Moments of a positive wave function for a sextic potential in two dimensions

(a) A particle in two dimensions has H = −∇² + V with V = r⁶/4 + r⁴ + r² (ħ²/2m = 1). E₀ is its lowest energy with angular momentum ℓ = 2. Enclose E₀ by the method of Handy and Bessis, with no trial state.
(b) As in (a), with V = r⁶/4 + 2r⁴ + r².

Bounds are rounded outwards (lower ones down, upper ones up). Gaps and percentages come from the rounded numbers as printed.

(a) Writing ψ = r²e^(2iθ)f(r) makes f a radial function in 6 dimensions, with ∇²f = f″ + 5f′/r and weight r⁵.

The lowest eigenfunction f is positive, so μₙ = (r²ⁿ e^(−r⁴/8 − r²/2), f) are moments of a positive measure; set μ₀ = 1. Moving H onto the test function gives Eμₙ = (H(r²ⁿ e^(−r⁴/8 − r²/2)), f), which fixes each next moment.

Eμ₀ = 6μ₀ + 4μ₁ gives μ₁ = (E − 6)/4. Now μ₁ ≥ 0, that is E ≥ 6.

Eμ₁ = −12μ₀ + 10μ₁ + 6μ₂ gives μ₂ = (E² − 16E + 108)/24. By Cauchy–Schwarz, μ₀μ₂ − μ₁² ≥ 0, that is −E² + 4E + 108 ≥ 0. Its real zeros are near −8.58 and 12.583. It is negative for E ≥ 12.6, so E₀ < 12.6.

Eμ₂ = −32μ₁ + 14μ₂ + 8μ₃ gives μ₃ = (E³ − 30E² + 524E − 2664)/192. By Cauchy–Schwarz, μ₁μ₃ − μ₂² ≥ 0, that is −E⁴ + 20E³ + 224E² − 3600E + 1296 ≥ 0. Its real zeros are near −14.2, 0.369, 10.7584 and 23.0. It is negative on [6, 10.75], so E₀ > 10.75.

Eμ₃ = −60μ₂ + 18μ₃ + 10μ₄ gives μ₄ = (E⁴ − 48E³ + 1544E² − 19776E + 99792)/1920. By Cauchy–Schwarz, μ₂μ₄ − μ₃² ≥ 0, that is −E⁶ + 44E⁵ − 60E⁴ − 14816E³ + 159760E² − 970560E + 7625664 ≥ 0. Its real zeros are near −19.8, 12.1146, 19.5 and 31.6. It is negative on [12.12, 12.6], so E₀ < 12.12.

So 10.75 ≤ E₀ ≤ 12.12, a gap of 12% of the height above the bottom of the well. Numerically (uncertified) E₀ ≈ 11.456. On the same scale the lower bounds 6.00 and 10.75 miss it by 48% and 6.2%, and the upper bounds 12.60 and 12.12 by 10% and 5.8%.

(b) The lowest eigenfunction f is positive, so μₙ = (r²ⁿ e^(−r⁴/8 − r²), f) are moments of a positive measure; set μ₀ = 1. Moving H onto the test function gives Eμₙ = (H(r²ⁿ e^(−r⁴/8 − r²)), f), which fixes each next moment.

Eμ₀ = 12μ₀ + μ₁ gives μ₁ = E − 12. Now μ₁ ≥ 0, that is E ≥ 12.

Eμ₁ = −12μ₀ + 20μ₁ + 3μ₂ gives μ₂ = (E² − 32E + 252)/3. By Cauchy–Schwarz, μ₀μ₂ − μ₁² ≥ 0, that is −E² + 20E − 90 ≥ 0. Its real zeros are near 6.84 and 13.16228. It is negative for E ≥ 13.163, so E₀ < 13.163.

Eμ₂ = −32μ₁ + 28μ₂ + 5μ₃ gives μ₃ = (E³ − 60E² + 1244E − 8208)/15. By Cauchy–Schwarz, μ₁μ₃ − μ₂² ≥ 0, that is −E⁴ + 52E³ − 874E² + 5616E − 11016 ≥ 0. Its real zeros are near 3.49, 9.21, 13.06498 and 26.2. It is negative on [12, 13.064], so E₀ > 13.064.

Eμ₃ = −60μ₂ + 36μ₃ + 7μ₄ gives μ₄ = (E⁴ − 96E³ + 3704E² − 62592E + 371088)/105. By Cauchy–Schwarz, μ₂μ₄ − μ₃² ≥ 0, that is −E⁶ + 100E⁵ − 3738E⁴ + 66656E³ − 595136E² + 2355264E − 2013984 ≥ 0. Its real zeros are near 1.15, 13.091484, 26.5 and 38.5. It is negative on [13.0915, 13.163], so E₀ < 13.0915.

So 13.0640 ≤ E₀ ≤ 13.0915, a gap of 0.21% of the height above the bottom of the well. Numerically (uncertified) E₀ ≈ 13.08543. On the same scale the lower bounds 12.0000 and 13.0640 miss it by 8.3% and 0.16%, and the upper bounds 13.1630 and 13.0915 by 0.59% and 0.046%.